Glauber dynamics of a lattice gas on the honeycomb lattice

Every site of the honeycomb lattice (each site has 3 neighbours) has a particle (●) or none (○). A configuration's weight has a factor 1/4 per bond with both ends occupied and 2 per particle. At rate 1 each site is redrawn given the rest. Bound the generator's least nonzero decay rate Δ, for all large periodic systems whose sides are multiples of 6 cells.

All bounds and ranges are rounded outwards (lower limits down, upper ones up). The percentage width comes from the printed bounds.

Dobrushin's bound. A one-site difference between two coupled copies heals at rate 1. It spreads to a neighbour no faster than its influence, the total variation by which it changes that neighbour's law. So Δ ≥ 1 − Σ influence. Throughout, outside neighbours are treated as independent, even if shared or adjacent, which only adds cases. A site's law, as one neighbour (the partner) changes, with one row for each value of its odds:
other neighbours | odds ●:○ without the partner | P(●) if the partner is ●, ○ | influence
●● | 1:8 | 1/33, 1/9 | 8/99
●○ | 1:2 | 1/9, 1/3 | 2/9
○○ | 2:1 | 1/3, 2/3 | 1/3
Here 1 − (3·1/3) is 0, so it fails.

Pairs. Minus the generator is a sum H of projectors hₓ = 1 − (conditional average over site x), which commute unless adjacent, so H² ≥ H + Σ{h,h′} over bonds. Also {h,h′} ≥ −c(h + h′), with c the two sites' maximal correlation given the rest. The largest distinct values:
their odds without each other | joint weights | c²
2:1, 2:1 | [[1,2], [2,1]] | 3²/(3·3·3·3) = 1/9
So the largest c equals the largest influence, and this gains nothing on Dobrushin.

The coefficient of h may depend on the other sites, which h leaves alone. An exact check shows {h,h′} + ah + a′h′ ≥ 0 with these a, listed by the site's odds without its partner, for partner ●, ○:
1:8 → 0.27, 0.08; 2:1 → 0.41, 0.27; 1:2 → 0.37, 0.2
Over its bonds, a site's a add up to 3·0.27 = 0.81 amid ●●●; 0.08 + 2·0.37 = 0.82 amid ●●○; 0.41 + 2·0.2 = 0.81 amid ●○○; 3·0.27 = 0.81 amid ○○○. The largest possible sum is 0.82, so Δ ≥ 0.18.

Clusters. A semidefinite program shares the products in H² among the bonds and the connected sets of k sites, so that each set's Σb{h,h′} + Σah is ≥ 0 for every boundary. Then Δ ≥ 1 − Σa, summed over the sets that contain a site.
k | shapes | boundary cases | Δ ≥ (each a constant) | Δ ≥ (each a depends on the neighbours) | unknowns in the latter | seconds
2 | 1 | 6 | none | 0.201 | 6 | 0.02
3 | 1 | 18 | 0.0955 | 0.222 | 20 | 0.08
4 | 2 | 37 | 0.222 | 0.241 | 36 | 0.4
5 | 2 | 84 | 0.225 | 0.244 | 65 | 5
Without the positive products of non-neighbours, k = 5 gives 0.220.

Upper bound. Δ ≤ ⟨H²⟩/⟨H⟩ for any test function. Take Σεₓuₓ, with u = 1, 0 on ●, ○ and ε alternating in sign. With dₓ = hₓuₓ, the ratio is 1 + 2Σ_bonds Re(ε*ε′)⟨dd′⟩/Σ_sites |ε|²⟨d²⟩. Each average lies between its extremes over all boundary conditions of a surrounding patch:
patch | ⟨d²⟩ | ⟨dd′⟩ | Δ ≤
6 sites (0.01 s) | 0.129 to 0.218 | 0.0288 to 0.0671 | 0.604
10 sites (0.02 s) | 0.137 to 0.202 | 0.0315 to 0.0589 | 0.533
14 sites (0.03 s) | 0.151 to 0.197 | 0.0343 to 0.0492 | 0.478
20 sites (1 s) | 0.167 to 0.195 | 0.038 to 0.0478 | 0.416
Per cell, the last is 1 + (−6·0.038)/(2·0.195). So 0.244 ≤ Δ ≤ 0.416, a width of 41% of the upper bound.